A moment hierarchy for spins 1/2 and 2 on a cuboctahedron with capped triangles

Sites 1, 3…7, 9, 10, 12…16, 18, 19, 20 have spin s = 2; sites 2, 8, 11, 17 have spin s = 1/2. H = Σ J Sᵢ·Sⱼ over 48 bonds:
J = 2 on 1–2, 2–3, 2–4, 2–13, 2–14, 2–19, 4–11, 5–11, 6–8, 6–11, 7–8, 8–9, 8–10, 8–15, 8–20, 10–11, 11–12, 11–13, 14–17, 15–17, 16–17, 17–18, 17–19, 17–20
J = 1 on the path 3–4–…–7, the path 12–13–…–16, 1–13, 1–14, 3–19, 4–6, 4–19, 6–20, 7–20, 9–10, 9–15, 10–12, 10–13, 10–15, 14–16, 18–19, 18–20, 19–20
It has 2.4×10¹² states and 16 site symmetries. Enclose its ground-state energy E₀.

Bounds are rounded outwards (lower ones down, upper ones up). Gaps and percentages come from the printed bounds.

Luttinger–Tisza. As a matrix, J + diag(μ) ⪰ 0 for μ = 1 on {1,3,5,7,9,12,16,18}, 8 on {2,8,11,17} and 2 on {4,6,10,13,14,15,19,20}. Then H + ½Σ μSᵢ² is a sum of squares, and E₀ ≥ −½Σ μ s(s+1) = −½(8×1×6 + 4×8×0.75 + 8×2×6) ≥ −84.000. With s² instead, unentangled states have ⟨H⟩ ≥ −52.000.

Or split H into solvable pieces and their symmetry images, and add up the minima. S(A) sums the spins on the sites A:
  S₂·S(1,3,4,13,14,19) ≥ −(1/2)×(12 + 1) = −6.5 [4 images]
  0.5 S(1,2,13,14)² ≥ 0.5×(1/2)×(3/2) = 0.375 [8 images]
Pairs in several pieces get their full J: 2×1 = 2 on 1–2, 2–4 (and pairs equivalent by symmetry). Subtract the squares' s(s+1) terms, 4×0.75 + 12×6 = 75. So E₀ ≥ −4×6.5 + 8×0.375 − 75 = −98.

Matrix-product states of spin 1 keeping 10, 30, 100 and 300 multiplets (59 s) certify E₀ ≤ −63.577, −66.667, −67.951 and −68.728. From below, minimize ⟨H⟩ over moments that obey ⟨O†O⟩ ≥ 0 for O in a growing span of operators, and two commutator conditions that any ground state meets. Quadratics are Sᵢ·Sⱼ, Sᵢ×Sⱼ and the symmetric traceless tensors SᵢᵃSⱼᵇ (also with i = j). Gaps are relative to the best trial energy, −68.728:
  the identity and the 20 spins, which is Luttinger–Tisza with the best μ (21 moments, <0.1 s): E₀ ≥ −84.000, gap 22%
  + quadratics on the 48 bonds (298 moments, 0.3 s): E₀ ≥ −73.984, gap 7.6%
  + quadratics on 144 pairs within distance 2 (1138 moments, 4 s): E₀ ≥ −73.585, gap 7.1%
  + quadratics on all 190 pairs (1230 moments, 6 s): E₀ ≥ −73.516, gap 7.0%
  + ⟨[H, Sᵢ·Sⱼ×Sₖ]⟩ = 0 (1230 moments, 5 s): E₀ ≥ −73.484, gap 6.9%
  + ⟨[O†, [H, O]]⟩ ≥ 0 (1230 moments, 18 s): E₀ ≥ −72.945, gap 6.1%
So −3.6473 ≤ E₀/20 ≤ −3.4364. Entanglement gains at least −52 + 68.728 = 16.728, and the enclosure's width, 4.217, is 25% of that.

The quadratics gain 10.484 in reaching −73.516. That bound falls to −74.862 (13% of the gain lost) without Sᵢ·Sⱼ, falls to −77.063 (34% of the gain lost) without Sᵢ×Sⱼ and falls to −73.536 (under 1% of the gain lost) without the tensors.

Uncertified mean ⟨Sᵢ·Sⱼ⟩ in the last relaxation (trial state in brackets), for 96 of the 190 pairs:
  distance 1: −0.31 (0.05) on 8 pairs like 1–2, −2.80 (−3.04) on 16 pairs like 1–13, −0.27 (−0.45) on 16 pairs like 2–4, −1.80 (−0.79) on 8 pairs like 4–6
  distance 2: −0.25 (−0.89) on 4 pairs like 1–3, 0.36 (0.35) on 16 pairs like 1–4, 0.79 (0.50) on 16 pairs like 1–10
  distance 3: −0.82 (−1.10) on 8 pairs like 1–5
  distance 4: −0.36 (−0.50) on 4 pairs like 1–7
The pieces' gap of 43% arises as the trial state's unrounded correlations give S₂·S(1,3,4,13,14,19) ≈ −1.7 against −6.5 and 0.5 S(1,2,13,14)² ≈ 1.6 against 0.375.

With ⟨H⟩ at most the trial energy, quadratics and commutators certify that in any ground state ⟨Sᵢ·Sⱼ⟩, averaged over the 8 pairs like 1–2, is in [−1.24, 0.97], which leaves its sign open. Likewise S(S+1) ≤ 138.3, so the total spin is at most 11.